Concavity in a coupling for the quantum dimer model on a graph of ten sites and 19 bonds

The bonds ⟨ij⟩ are 1–2, 1–3, 1–4, 1–5, 2–5, 2–6, 2–7, 3–6, 3–7, 3–8, 4–5, 4–7, 4–8, 5–9, 6–8, 6–9, 7–9, 7–10, 8–9. The states are the coverings of all sites by disjoint bonds. Each way of re-pairing two dimers has amplitude −t, and adds v to the energy of the covering that allows it. Bound the lowest eigenvalue E(v) over the whole range given, and at its midpoint the ground-state mean O of dH/dv, which is the number of possible re-pairings.
  (a) t = 1; −5 ≤ v ≤ 1
  (b) t = 2; 3 ≤ v ≤ 7
  (c) t = 3; −2 ≤ v ≤ 0
  (d) t = 1; −3 ≤ v ≤ 1

Bounds are rounded outwards (lower ones down, upper ones up). Percentages come from the rounded numbers as printed.

(a) No off-diagonal element is positive, so by Perron–Frobenius some ground state is nonnegative and has every symmetry. Up to the site permutations (1 6 5 8)(2 9 4 3) and (1 5)(3 9), the amplitudes (with their weights) are ψ₁ on [1–2 3–6 4–5 7–10 8–9] (2), ψ₂ on [1–2 3–6 4–8 5–9 7–10] (4), ψ₃ on [1–2 3–8 4–5 6–9 7–10] (2), ψ₄ on [1–3 2–6 4–8 5–9 7–10] (1). The weight w counts the configurations that share an amplitude. H is symmetric for the squared norm Σ wψ², and ⟨H⟩ = Σ wψ(Hψ)/Σ wψ². On the amplitudes, H acts as
  (Hψ)₁ = 4vψ₁ − 2ψ₂ − 2ψ₃
  (Hψ)₂ = −ψ₁ + 2vψ₂ − ψ₄
  (Hψ)₃ = −2ψ₁ + 2vψ₃
  (Hψ)₄ = −4ψ₂ + 4vψ₄

For any positive ψ, the lowest level is a weighted average of the entry-by-entry ratios Hψ/ψ, as the overlap of ψ with that nonnegative ground state shows. So the least ratio is a lower bound (Barta). Barta's bound at the two ends:
  at v = −5, ψ = (59, 11, 11, 59) gives Hψ = (−1224, −228, −228, −1224) and E ≥ −1224/59 ≥ −20.75
  at v = 1, ψ = (1, 1, 1, 1) gives Hψ = (0, 0, 0, 0) and E ≥ 0
A minimum of linear functions is concave, so in between E lies above the chord through these bounds: E ≥ −3.46 + 3.458v, with its left end kept and its slope rounded down.

The trial state (11, 4, 4, 11) gives
  E ≤ [−352 − 352 − 176 − 176 + (968 + 128 + 64 + 484)v]/(242 + 64 + 32 + 121) = (−1056 + 1644v)/459,
so −10.376 ≤ E(−2) ≤ −9.46. The midpoint's ground state is a trial state at both ends, so E(midpoint ± s) ≤ E(midpoint) ± sO. Thus (9.46)/3 ≤ O ≤ (−9.46 + 20.75)/3, or 3.153 ≤ O ≤ 3.764. Numerically (uncertified) E(−2) ≈ −9.464 and O ≈ 3.577, so the range is 17% of |O|.

(b) Now
  (Hψ)₁ = 4vψ₁ − 4ψ₂ − 4ψ₃
  (Hψ)₂ = −2ψ₁ + 2vψ₂ − 2ψ₄
  (Hψ)₃ = −4ψ₁ + 2vψ₃
  (Hψ)₄ = −8ψ₂ + 4vψ₄

Barta's bound at the two ends:
  at v = 3, ψ = (40, 47, 47, 40) gives Hψ = (104, 122, 122, 104) and E ≥ 122/47 ≥ 2.59
  at v = 7, ψ = (1, 2, 2, 1) gives Hψ = (12, 24, 24, 12) and E ≥ 12
The chord gives E ≥ −4.4675 + 2.3525v.

The trial state (7, 11, 11, 7) gives
  E ≤ [−1232 − 1232 − 616 − 616 + (392 + 968 + 484 + 196)v]/(98 + 484 + 242 + 49) = (−3696 + 2040v)/873,
so 7.295 ≤ E(5) ≤ 7.46. The ends then give (12 − 7.46)/2 ≤ O ≤ (7.46 − 2.59)/2, or 2.270 ≤ O ≤ 2.435. Numerically E(5) ≈ 7.450 and O ≈ 2.338, so the range is 7.1% of |O|.

(c) Now
  (Hψ)₁ = 4vψ₁ − 6ψ₂ − 6ψ₃
  (Hψ)₂ = −3ψ₁ + 2vψ₂ − 3ψ₄
  (Hψ)₃ = −6ψ₁ + 2vψ₃
  (Hψ)₄ = −12ψ₂ + 4vψ₄

Barta's bound at the two ends:
  at v = −2, ψ = (25, 14, 14, 25) gives Hψ = (−368, −206, −206, −368) and E ≥ −14.72
  at v = 0, ψ = (41, 29, 29, 41) gives Hψ = (−348, −246, −246, −348) and E ≥ −348/41 ≥ −8.49
The chord gives E ≥ −8.49 + 3.115v.

The trial state (8, 5, 5, 8) gives
  E ≤ [−960 − 960 − 480 − 480 + (512 + 200 + 100 + 256)v]/(128 + 100 + 50 + 64) = (−2880 + 1068v)/342,
so −11.605 ≤ E(−1) ≤ −11.54. The ends then give (−8.49 + 11.54) ≤ O ≤ (−11.54 + 14.72), or 3.050 ≤ O ≤ 3.180. Numerically E(−1) ≈ −11.544 and O ≈ 3.117, so the range is 4.2% of |O|.

(d) Now
  (Hψ)₁ = 4vψ₁ − 2ψ₂ − 2ψ₃
  (Hψ)₂ = −ψ₁ + 2vψ₂ − ψ₄
  (Hψ)₃ = −2ψ₁ + 2vψ₃
  (Hψ)₄ = −4ψ₂ + 4vψ₄

Barta's bound at the two ends:
  at v = −3, ψ = (32, 9, 9, 32) gives Hψ = (−420, −118, −118, −420) and E ≥ −105/8 ≥ −13.13
  at v = 1, ψ = (1, 1, 1, 1) gives Hψ = (0, 0, 0, 0) and E ≥ 0
The chord gives E ≥ −3.2825 + 3.2825v.

The trial state (2, 1, 1, 2) gives
  E ≤ [−16 − 16 − 8 − 8 + (32 + 8 + 4 + 16)v]/(8 + 4 + 2 + 4) = (−48 + 60v)/18,
so −6.565 ≤ E(−1) ≤ −6. The ends then give (6)/2 ≤ O ≤ (−6 + 13.13)/2, or 3.000 ≤ O ≤ 3.565. Numerically E(−1) ≈ −6.000 and O ≈ 3.333, so the range is 17% of |O|.